Relaxation rate of a kinetically constrained three-state chain

In equilibrium the sites of an infinite chain independently hold 0, 1 or 2, with probabilities 1/3, 1/3 and 1/3. Site i is redrawn at rate 1 in the surroundings 0·1, 1·2, 2·0, 2·1 and at rate 2 in the surroundings 1·1 (the dot is site i), and is frozen otherwise. Bound the generator's gap Δ.

All bounds are rounded outwards (lower ones down, upper ones up).

Minus the generator is H = Σhᵢ, where hᵢ = g(1 − average over site i), and the rate g depends on the context, which is written with a dot for that site. A site with 1 on its right is always mobile, so that string can spread to free any site, and only constants are invariant.

On 2 free sites (in parentheses) between fixed ones, the slowest blocks of H are
0(00,01,02,10,11,12,20,21,22)1: [[2,−1,−1,0,0,0,0,0,0], [−1,4,−1,0,−1,0,0,−1,0], [−1,−1,2,0,0,0,0,0,0], [0,0,0,4,−2,−2,0,0,0], [0,−1,0,−2,6,−2,0,−1,0], [0,0,0,−2,−2,4,0,0,0], [0,0,0,0,0,0,2,−1,−1], [0,−1,0,0,−1,0,−1,4,−1], [0,0,0,0,0,0,−1,−1,2]]/3, characteristic polynomial x(x − 1)²(x − 2)(3x² − 6x + 1)(9x³ − 36x² + 35x − 6), eigenvalues 0, (3 − √6)/3, 0.217, 1 (×2), 1.18, …
2(00,01,10,11,20,21,22)0 (and 1 more with this spectrum): [[2,0,−1,0,−1,0,0], [0,2,0,−1,0,−1,0], [−1,0,2,0,−1,0,0], [0,−1,0,2,0,−1,0], [−1,0,−1,0,4,−1,−1], [0,−1,0,−1,−1,4,−1], [0,0,0,0,−1,−1,2]]/3, characteristic polynomial x(x − 1)²(3x² − 6x + 1)(9x² − 18x + 7), eigenvalues 0, (3 − √6)/3, (3 − √2)/3, 1 (×2), (3 + √2)/3, …

Upper bounds. A test function Σₓe^(ikx)uₓ gives Δ ≤ f/S, its Dirichlet form over its variance, per site. Below, [w] is 1 where the string w occurs and 0 elsewhere. For u = [000] at k = 0, f sums probability × rate × |change|² over one direction of each move that contributes: 00(1→0)1 1/81 × 1/3 × 1; 00(2→0)1 1/81 × 1/3 × 1; 2(1→0)00 1/81 × 1/3 × 1; 2(2→0)00 1/81 × 1/3 × 1. S is the Fourier sum of the covariances at all distances. The best few distinct bounds from each length of string, with k the best multiple of π/2 or π/3 for each u:
u | mean | covariance at distance 0, 1, … | k | S | f | Δ ≤
[0] | 1/3 | 2/9 | 0 | 2/9 | 4/27 | 2/3
[00] | 1/9 | 8/81, 2/81 | 0 | 4/27 | 4/81 | 1/3
[02] | 1/9 | 8/81, −1/81 | π | 10/81 | 4/81 | 2/5
[000] | 1/27 | 26/729, 8/729, 2/729 | 0 | 46/729 | 4/243 | 6/23
[202] | 1/27 | 26/729, −1/729, 2/729 | π | 32/729 | 4/243 | 3/8
Optimizing u on 1, 2, 3, 4, 5 sites (2, 6, 18, 54, 162 parameters, 0.2 s) gives Δ ≤ 2/3, 0.265, 0.127, 0.0847, 0.0669 at k = 0.

Lower bounds. Let εₘ be the least nonzero level of m consecutive terms with the worst fixed boundary. Terms more than 1 apart commute, so their products are ≥ 0, and ‖h‖ ≤ 2. Squaring the block and adding its translates, as Knabe did, then gives Δ ≥ (mεₘ − 2)/(m − 1), which no length below makes positive. More flexibly, a semidefinite program makes Σᵢⱼhᵢhⱼ/(m − |i − j|) − γΣhᵢ/m + Y⊗1 − 1⊗Y ≥ 0 on the block, where Y acts on the excited states of m − 1 terms, within each class of strings that they connect. Over all translates Y cancels and only distant products are missing, so H² ≥ γH and Δ ≥ γ.
m | largest matrix | εₘ ≥ | that boundary | unknowns in Y | γ | seconds
2 | 9 | 0.1835 | 0…1 | 15 | fails (≈ −0.61) | 0.03
3 | 27 | 0.0266 | 2…0 | 212 | fails (≈ −0.15) | 0.2
4 | 81 | 0.0268 | 2…0 | 2587 | fails (≈ −0.0054) | 7
5 | 243 | 0.0231 | 2…0 | – | not run | 0.3

So Δ ≤ 0.0669, and none of these lower bounds is positive.